³²P in the d5/2–s1/2–d3/2 shell model with pairing and quadrupole forces, spin 1

³²P is modelled as seven protons and nine neutrons outside an inert ¹⁶O core, in the finite basis of the orbits 0d5/2, 1s1/2 and 0d3/2 at ε = 0, 0.9 and 5.1 MeV. They interact only through isovector pairing of time-reversed states, with G = 0.5 MeV (so that a J = 0 pair in one orbit gains (j + ½)G), and the force −0.4 MeV·(r₁r₂/b²)² P₂(cos θ₁₂) between distinct nucleons, for oscillator orbitals of length b. Bound E, the lowest of the 2,317 levels with spin I = 1.

Bounds are rounded outwards (lower ones down, upper ones up). Gaps come from the printed numbers, and each set of other percentages is rounded to sum to 100%, counting any unlisted rest.

Diagonal elements of the interaction V, in MeV:
d5/2–d5/2, J = 0…5: −2.62, −0.74, −0.11, 0.46, 0.56, −0.40
d5/2–s1/2, J = 2, 3: 0.16, −0.80 (T = 0) and −0.16, 0.80 (T = 1)
d5/2–d3/2, J = 1…4: −0.87, 0.30, 0.43, −0.40 (T = 0) and −0.70, −0.08, 0.80, −0.16 (T = 1)
s1/2–s1/2, J = 0, 1: −0.50, 0
s1/2–d3/2, J = 1, 2: −0.80, −0.16 (T = 0) and 0.80, 0.16 (T = 1)
d3/2–d3/2, J = 0…3: −1.98, −0.20, 0.59, −0.20
Between J = 0 pairs in d5/2, s1/2, d3/2, V ≈ [−2.62, −2.25, −1.57; −2.25, −0.50, −1.84; −1.57, −1.84, −1.98].

Average over all determinants of protons (d5/2)⁶ (s1/2)¹, neutrons (d5/2)⁶ (s1/2)² (d3/2)¹. Pair counts times means of the unrounded V, isospin 0 then 1, are 21·(−0.160) + 45·0.124 for d5/2–d5/2, 9·(−0.400) + 27·0.400 for d5/2–s1/2, 3·(−0.070) + 9·0.070 for d5/2–d3/2, 1.5·0 + 1.5·(−0.500) for s1/2–s1/2 and 0.5·(−0.400) + 2.5·0.400 for s1/2–d3/2. With Σε = 7.8, this centroid, taken without regard to spin, is 17.69.

H is the sum over 120 pairs of V + (ε₁ + ε₂)/15, whose lowest eigenvalues, with their (J, T), are at least −5.351 (0, 1), −2.412 (1, 0), −1.764 (3, 0), −1.647 (2, 1), −1.564 (2, 0) and −1.441 (1, 0). So E ≥ 120·(−5.351) ≥ −642.12. By Yang's bound one pair state holds at most 16·10/(2·24) = 10/3 pairs, so filling the multiplets gives E ≥ 10·(−5.351) + 10·(−2.412) + (70/3)·(−1.764) + 50·(−1.647) + (50/3)·(−1.564) + 10·(−1.441) ≥ −241.62.

Minimizing ⟨H⟩ over two-body density matrices that obey necessary conditions gives a lower bound. Coupled to good angular momentum, the matrix has 63 entries, with ⟨I²⟩ = 2 (which fixes the spin only on average) and ⟨T²⟩ ≥ 2. D, Q and G require ⟨O†O⟩ ≥ 0 for O = aa, a†a† and a†a, and T1 and T2 require ⟨O†O + OO†⟩ ≥ 0 for a†a†a† and a†a†a, in blocks labelled by the rank and isospin of O. Where a row's optimum clearly violates a block not yet imposed, one is named. The last row gives up isospin averaging, to fix exactly Z = 7 valence protons.
conditions | blocks, largest size | E ≥ | gap | violated eigenvalue | time
D | 10, 5 | −402.20 | 6430% | G(1, 0): −20 | 30 ms
DQ | 20, 5 | −69.30 | 1253% | G(1, 0): −3.0 | 40 ms
DG | 22, 8 | −13.30 | 382% | Q(1, 0): −0.25 | 60 ms
DQG | 32, 8 | −0.95 | 190% | T2(1/2, 1/2): −0.19 | 70 ms
+T1 | 45, 22 | −0.02 | 175% | T2(1/2, 1/2): −0.11 | 0.1 s
+T2 | 60, 66 | 4.55 | 104% | – | 0.8 s
+sharp Z | 64, 130 | 5.89 | 84% | – | 12 s
From above, diagonalization (19,728 states, 4 s) gives 11.26. So 5.89 ≤ E ≤ 11.26 MeV, with the lower bound from the +sharp Z row, whose own certificate isn't printed. Gaps to that upper bound are shares of 6.43 MeV, the trial state's gain below the centroid.

In the trial state, the DQG certificate's squares make up its gap of 12.21 MeV (G 71%, Q 29%). Of its 12 G blocks, these matter most. Listed, from unrounded values, are the lowest eigenvalue at the DQ optimum, the MeV lost if the block is dropped, its squares' value in the trial state, and the main transitions in its leading square (where that is well determined).
block | eigenvalue | loss | value | transitions
(1, 0) | −3.00 | 7.3 | 2.32 | 62% d3/2→d5/2, 13% d3/2→d3/2, 12% s1/2→s1/2
(1, 1) | −0.90 | 2.9 | 2.66 | 49% d3/2→d5/2, 21% s1/2→s1/2, 19% d5/2→d5/2
(2, 0) | −2.42 | 1.3 | 1.49 | 55% d3/2→d5/2, 12% d5/2→d3/2, 10% s1/2→d3/2
(3, 0) | −1.96 | 0.93 | 1.08 | 89% d3/2→d3/2, 7% d3/2→d5/2
(5, 0) | −0.31 | 0.19 | 0.46 | 100% d5/2→d5/2
(4, 0) | −0.87 | 0.094 | 0.39 | 81% d3/2→d5/2, 19% d5/2→d3/2
(2, 1) | −0.53 | 0.030 | 0.16 | 32% d3/2→s1/2, 31% d3/2→d5/2, 28% s1/2→d5/2
(0, 0) | 2.45 | 0.011 | 0.06 | –

The orbits' occupations (uncertified), and the number of pairs in the fullest J = 0 isotriplet:
optimum | d5/2 | s1/2 | d3/2 | pairs
DQ | 8.62 | 2.00 | 5.38 | 20.49
DQG | 9.35 | 2.39 | 4.25 | 4.24
+T1 | 9.19 | 2.70 | 4.11 | 4.29
+T2 | 9.91 | 2.86 | 3.22 | 3.41
diagonalization | 10.14 | 2.50 | 3.36 | 2.60

The lowest level of each of these spins, with the same H, has these two lower bounds and upper bound:
I | DQG | +T2, proton number fixed exactly | E ≤
0 | −1.23 | 5.57 | 10.92
1 | −0.95 | 5.89 | 11.26
2 | −0.37 | 6.54 | 11.45
3 | 0.52 | 7.54 | 12.29
4 | 1.75 | 8.92 | 13.58
5 | 3.35 | 10.72 | 15.26
6 | 5.34 | 12.93 | 18.03
These figures can't order I = 1, 2, 3, 4 or 5 against I = 0. Above the I = 0 level, I = 6 lies at 2.01 to 12.46 MeV.